Two coupled potential curves

(a) A particle on the line with two internal states has H = −d²/dx² + [[V₁, C], [C, V₂]] (ħ²/2m = 1), with V₁ = 4x², V₂ = x² and C = x/2. Enclose its lowest energy E₀.
(b) As in (a), with V₂ = x² + 1.

Bounds are rounded outwards (lower ones down, upper ones up). Gaps and percentages come from the rounded numbers as printed.

(a) Each channel obeys −d²/dx² ≥ W′ − W² with a W of its own. So with Uᵢ = Vᵢ + Wᵢ′ − Wᵢ², H ≥ E if U₁ > E and (U₁ − E)(U₂ − E) ≥ C² everywhere.

Take W₁ = W₂ = x, and E = 9/10. Then
  U₁ − E = 3x² + 1/10
  U₂ − E = 1/10
  (U₁ − E)(U₂ − E) − C² = x²/20 + 1/100
so E₀ ≥ 9/10 = 0.9.

Upper bound. Put exp(−a(x − bᵢ)²/2) in channel i, with overlap exp(−a(b₁ − b₂)²/4). For a = 1, b₁ = 1 and b₂ = 0, the channels' energies are 1/2 + 2 + 4 = 13/2 and 1/2 + 1/2 = 1, and their coupling is e^(−1/4)/4. So E₀ ≤ 15/4 − √((11/4)² + e^(−1/2)/16) < 0.994.

So 0.900 ≤ E₀ ≤ 0.994, a gap of 9.3% of the height above the lower adiabatic curve's minimum (1.01). Numerically (uncertified) E₀ ≈ 0.9775. On the same scale the lower bound misses it by 7.7%, and the upper by 1.6%.

(b) Take W₁ = W₂ = x, and E = 2/3. Then
  U₁ − E = 3x² + 1/3
  U₂ − E = 4/3
  (U₁ − E)(U₂ − E) − C² = 15x²/4 + 4/9
so E₀ ≥ 2/3 > 0.666.

Take W₁ = 5x/3 and W₂ = x, and E = 8/5. Then
  U₁ − E = 11x²/9 + 1/15
  U₂ − E = 2/5
  (U₁ − E)(U₂ − E) − C² = 43x²/180 + 2/75
so E₀ ≥ 8/5 = 1.6.

For a = 2, b₁ = 0 and b₂ = 1, the channels' energies are 1 + 1 = 2 and 1 + 1/4 + 2 = 13/4, and their coupling is e^(−1/2)/4. So E₀ ≤ 21/8 − √((5/8)² + 1/(16e)) < 1.982.

So 1.600 ≤ E₀ ≤ 1.982, a gap of 19% of the height above the lower adiabatic curve's minimum (1.97). Numerically (uncertified) E₀ ≈ 1.9722. On the same scale the lower bounds 0.666 and 1.600 miss it by 66% and 19%, and the upper by 0.50%.